Free energy of a spin-1 Heisenberg cluster of seven sites

Quantum spins a, b, c, d, e, f, g of size 1 have H = ΣJ S·S′ = a·b + a·e + b·c + b·d + b·e + c·d + d·e + e·f + e·g. With ħ and Boltzmann's constant 1, bound F = −T ln Z at T = 2.

Bounds are rounded outwards (lower ones down, upper ones up), and the gaps between them come from the printed numbers.

There are 3⁷ = 2187 states. With X = S(S + 1) = 2, the means mₙ of Hⁿ over them are m₁ = 0, m₂ = ΣJ²XX′/3 = (9×2²)/3 = 12 and, with three triangles, abe, bcd and bde, m₃ = (2/3)ΣΠ(JX) − ΣJ³XX′/6 = (2/3)(3×8) − 36/6 = 10. Exact integer traces give the next ones as 3448/9, 22070/27, 476264/27, 4847122/81.

Adding angular momenta, (a·b + a·e + b·e) ≥ −3, (b·c + b·d + c·d) ≥ −3 and e·(d + f + g) ≥ −4, so H ≥ −10. Parallel spins give the ceiling 9.

Z/2187 is the mean over the spectrum of φ(x) = exp(−(1/2)x), whose derivatives alternate in sign. A Gauss, Radau or Lobatto rule replaces the spectrum by a few weighted nodes with the same first K moments. It fixes none, one or both of those two ends as nodes, and the others are the roots of an orthogonal polynomial. By Hermite's remainder it overestimates Z if it has a node at −10, and otherwise underestimates it.
K = 2: Radau gives (3/28) φ(−10) + (25/28) φ(6/5) ≈ 15.901 + 0.490, so F ≥ −20.975.
   Radau gives (27/31) φ(−4/3) + (4/31) φ(9) ≈ 1.6964 + 0.0014, so F ≤ −16.439.
K = 3: Lobatto gives (369/7201) φ(−10) + 0.8647 φ(−11/39) + (289/3439) φ(9) ≈ 7.605 + 0.996 + 0.001, so F ≥ −19.685.
   Gauss, from the roots of 6x² − 5x − 72, gives 0.5597 φ((5 − √1753)/12) + 0.4403 φ((5 + √1753)/12) ≈ 2.601 + 0.062, so F ≤ −17.339.
K = 4: Radau, from the roots of 2601x² − 7360x − 24981, gives 0.02018 φ(−10) + 0.6637 φ(−1.992) + 0.3161 φ(4.822) ≈ 2.995 + 1.797 + 0.028, so F ≥ −18.527.
   Radau, from the roots of 1107x² + 2193x − 9130, gives 0.38438 φ(−4.0284) + 0.5742 φ(2.047) + 0.04143 φ(9) ≈ 2.881 + 0.206 + 0.0005, so F ≤ −17.635.
K = 5: Lobatto, from the roots of 53757x² + 8433x − 471020, gives 0.01013 φ(−10) + 0.4974 φ(−3.040) + 0.4608 φ(2.883) + 0.03163 φ(9) ≈ 1.503 + 2.274 + 0.109 + 0.0004, so F ≥ −18.096.
   Gauss, from the roots of x³ − 1.6386x² − 30.560x + 9.6630, gives 0.23697 φ(−4.9415) + 0.6064 φ(0.3120) + 0.1566 φ(6.268) ≈ 2.804 + 0.519 + 0.007, so F ≤ −17.786.
K = 6: Radau, from the roots of x³ − 3.945x² − 24.03x + 31.81, gives 0.004923 φ(−10) + 0.3393 φ(−4.015) + 0.5409 φ(1.166) + 0.1149 φ(6.793) ≈ 0.731 + 2.526 + 0.302 + 0.004, so F ≥ −17.922.
   Radau, from the roots of x³ + 2.13745x² − 23.0800x − 21.4799, gives 0.15426 φ(−5.5825) + 0.5558 φ(−0.8880) + 0.2689 φ(4.333) + 0.02106 φ(9) ≈ 2.515 + 0.866 + 0.031 + 0.0002, so F ≤ −17.835.

Twenty traces took 3 s. Gaps are relative to −T ln 2187 − F, which is 2.48 at the last row's midpoint, and K = 11 is skipped.
K | F ≥ | F ≤ | gap
6 | −17.922 | −17.835 | 3.5%
7 | −17.875 | −17.852 | 0.93%
8 | −17.8620 | −17.8568 | 0.21%
9 | −17.8591 | −17.8579 | 0.048%
10 | −17.85846 | −17.85824 | 0.0089%
12 | −17.8583078 | −17.8583018 | 0.00024%
13 | −17.85830404 | −17.85830317 | 3.5×10⁻⁵%
For the lower bound at K = 6, the bond-by-bond floor −18 gives −18.273, and the floor −8.18 from a certified diagonalization gives −17.890.

The susceptibility has χT = tr M²e^(−H/T)/Z, with M = ΣSᶻ. The same rules bound that trace, on the spectrum weighted by M², and it is divided by the opposite bound on Z. The mean of M² over all states is ΣX/3 = 14/3, that of M²H is (2/9)ΣJXX′ = 8, and higher powers of H give 692/9, 9308/27, 259420/81, 4773724/243. With K = 12:
T | F ≥ | F ≤ | χT ≥ | χT ≤
8 | −62.244 | −62.243 | 3.823 | 3.824
4 | −32.137 | −32.136 | 3.249 | 3.250
2 | −17.859 | −17.858 | 2.620 | 2.621
1 | −11.698 | −11.694 | 2.21 | 2.25
1/2 | −9.63 | −9.36 | 1.19 | 4.11